A sum of squares for a multi-spin Ising model in a transverse field on an open ladder of four rungs

Each site has a spin ½ with Pauli matrices X, Y, Z, and a string is a product of these. Enclose the lowest eigenvalue E₀ of
  (a) H = −Z₁Z₂Z₃Z₄ − 4Z₃Z₄Z₅Z₆ − Z₅Z₆Z₇Z₈ − 3X₁ − 3X₂ − 3X₃ − 3X₄ − 3X₅ − 3X₆ − 3X₇ − 3X₈
  (b) H = −Z₁Z₂Z₃Z₄ − Z₃Z₄Z₅Z₆ − Z₅Z₆Z₇Z₈ − 2X₁ − 2X₂ − 2X₃ − 2X₄ − 2X₅ − 2X₆ − 2X₇ − 2X₈
  (c) H = Z₁Z₂Z₃Z₄ + Z₃Z₄Z₅Z₆ + Z₅Z₆Z₇Z₈ − X₁ − X₂ − 3X₃ − 3X₄ − 3X₅ − 3X₆ − X₇ − X₈

Bounds are rounded outwards (lower ones down, upper ones up). Unless stated otherwise, percentages come from the rounded numbers as printed.

(a) Giving each term its own lowest eigenvalue, E₀ ≥ −30. The aim is to write the energy as a constant plus squares A†A, whose means cannot be negative. H is unchanged by the site permutations (1 2)(3 4)(5 6)(7 8) and (1 7)(2 8)(3 5)(4 6). Average the ground state over the group that these generate, and write ≃ between operators that then have equal means. Then H ≃ −2Z₁Z₂Z₃Z₄ − 4Z₃Z₄Z₅Z₆ − 12X₁ − 12X₃. In A†A, two strings with real coefficients leave a cross term only if they commute, and a relative factor i reverses that. Take
  A₁ = 3 − Z₃Z₄Z₅Z₆ − 3X₄
    A₁² = 19 − 6Z₃Z₄Z₅Z₆ − 18X₄ ≃ 19 − 6Z₃Z₄Z₅Z₆ − 18X₃
  A₂ = 6 − Z₅Z₆Z₇Z₈ − 6X₇
    A₂² = 73 − 12Z₅Z₆Z₇Z₈ − 72X₇ ≃ 73 − 12Z₁Z₂Z₃Z₄ − 72X₁
Let W = 4A₁² + A₂², and compare it with the energy term by term:
operator | coefficient in W | in 6H
Z₁Z₂Z₃Z₄ | −12 | −12
Z₃Z₄Z₅Z₆ | 4·(−6) = −24 | −24
X₁ | −72 | −72
X₃ | 4·(−18) = −72 | −72
1 | 4·19 + 73 = 149 | 0
So 6H ≃ W − 149. As ⟨W⟩ ≥ 0, E₀ ≥ −149/6 ≥ −24.8334.

For an upper bound, start from the state with X₁ = X₂ = X₃ = X₄ = X₅ = X₆ = X₇ = X₈ = 1. With c = cos θ and s = sin θ, U = exp(iθG/2) has U†PU = cP + i·sPG if P anticommutes with G. Apply U for
  G = Z₃Z₄Z₅Y₆, c₁ = 24/25, s₁ = 7/25
Only products of the fixed strings have nonzero means in the starting state, so ⟨Z₁Z₂Z₃Z₄⟩ = ⟨Z₅Z₆Z₇Z₈⟩ = 0, ⟨Z₃Z₄Z₅Z₆⟩ = s₁ = 7/25, ⟨X₁⟩ = ⟨X₂⟩ = ⟨X₇⟩ = ⟨X₈⟩ = 1, ⟨X₃⟩ = ⟨X₄⟩ = ⟨X₅⟩ = ⟨X₆⟩ = c₁ = 24/25. This gives ⟨H⟩ = −4·(7/25) − 3 − 3 − 3·(24/25) − 3·(24/25) − 3·(24/25) − 3·(24/25) − 3 − 3 = −24.64.

Hence −24.8334 ≤ E₀ ≤ −24.64, a gap of 0.78% of the trial energy's depth below the spectrum's mean (at 0). Numerically (uncertified) E₀ ≈ −24.7366, so the lower bound has 50% of the slack. Of the unrounded lower bound's slack in the ground state, in shares rounded to add up, the squares in turn hold 60%, 40%.

(b) Term by term, E₀ ≥ −19. Average as before. Then H ≃ −2Z₁Z₂Z₃Z₄ − Z₃Z₄Z₅Z₆ − 8X₁ − 8X₃. Take
  A₁ = 8 − Z₃Z₄Z₅Z₆ − 8X₄
    A₁² = 129 − 16Z₃Z₄Z₅Z₆ − 128X₄ ≃ 129 − 16Z₃Z₄Z₅Z₆ − 128X₃
  A₂ = 4 − Z₅Z₆Z₇Z₈ − 4X₇
    A₂² = 33 − 8Z₅Z₆Z₇Z₈ − 32X₇ ≃ 33 − 8Z₁Z₂Z₃Z₄ − 32X₁
Let W = A₁² + 4A₂²:
operator | in W | in 16H
Z₁Z₂Z₃Z₄ | 4·(−8) = −32 | −32
Z₃Z₄Z₅Z₆ | −16 | −16
X₁ | 4·(−32) = −128 | −128
X₃ | −128 | −128
1 | 129 + 4·33 = 261 | 0
So 16H ≃ W − 261. Thus E₀ ≥ −261/16 = −16.3125.

For an upper bound, take the state with X₁ = X₂ = X₃ = X₄ = X₅ = X₆ = X₇ = X₈ = 1. Only products of the fixed strings have nonzero means, so ⟨Z₁Z₂Z₃Z₄⟩ = ⟨Z₃Z₄Z₅Z₆⟩ = ⟨Z₅Z₆Z₇Z₈⟩ = 0. This gives ⟨H⟩ = −2 − 2 − 2 − 2 − 2 − 2 − 2 − 2 = −16.

Hence −16.3125 ≤ E₀ ≤ −16, a gap of 2.0% of the trial energy's depth below the spectrum's mean (at 0). Numerically E₀ ≈ −16.1877, so the upper bound has 60% of the slack. The squares hold 50%, 50%.

(c) Term by term, E₀ ≥ −19. Average as before. Then H ≃ 2Z₁Z₂Z₃Z₄ + Z₃Z₄Z₅Z₆ − 4X₁ − 12X₃. Take
  A₁ = 12 + Z₃Z₄Z₅Z₆ + Z₅Z₆Z₇Z₈ − 12X₆
    A₁² = 290 + 24Z₃Z₄Z₅Z₆ + 24Z₅Z₆Z₇Z₈ − 288X₆ + 2Z₃Z₄Z₇Z₈ ≃ 290 + 24Z₃Z₄Z₅Z₆ + 24Z₁Z₂Z₃Z₄ − 288X₃ + 2Z₁Z₂Z₅Z₆
  A₂ = 4 + Z₁Z₂Z₃Z₄ − 4X₁
    A₂² = 33 + 8Z₁Z₂Z₃Z₄ − 32X₁
Let W = A₁² + 3A₂²:
operator | in W | in 24H
Z₁Z₂Z₃Z₄ | 24 + 3·8 = 48 | 48
Z₃Z₄Z₅Z₆ | 24 | 24
X₁ | 3·(−32) = −96 | −96
X₃ | −288 | −288
Z₁Z₂Z₅Z₆ | 2 | 0
1 | 290 + 3·33 = 389 | 0
So 24H ≃ W − 389 − 2Z₁Z₂Z₅Z₆. As ⟨W⟩ ≥ 0 and no string's mean exceeds 1 in size, E₀ ≥ (−389 − 2)/24 = −391/24 ≥ −16.2917.

For an upper bound, take the state with X₁ = X₂ = X₃ = X₄ = X₅ = X₆ = X₇ = X₈ = 1. Then ⟨Z₁Z₂Z₃Z₄⟩ = ⟨Z₃Z₄Z₅Z₆⟩ = ⟨Z₅Z₆Z₇Z₈⟩ = 0. This gives ⟨H⟩ = −1 − 1 − 3 − 3 − 3 − 3 − 1 − 1 = −16.

Hence −16.2917 ≤ E₀ ≤ −16, a gap of 1.8% of the trial energy's depth below the spectrum's mean (at 0). Numerically E₀ ≈ −16.1669, so the upper bound has 57% of the slack. The squares hold 9%, 25%, and the leftover terms 66%.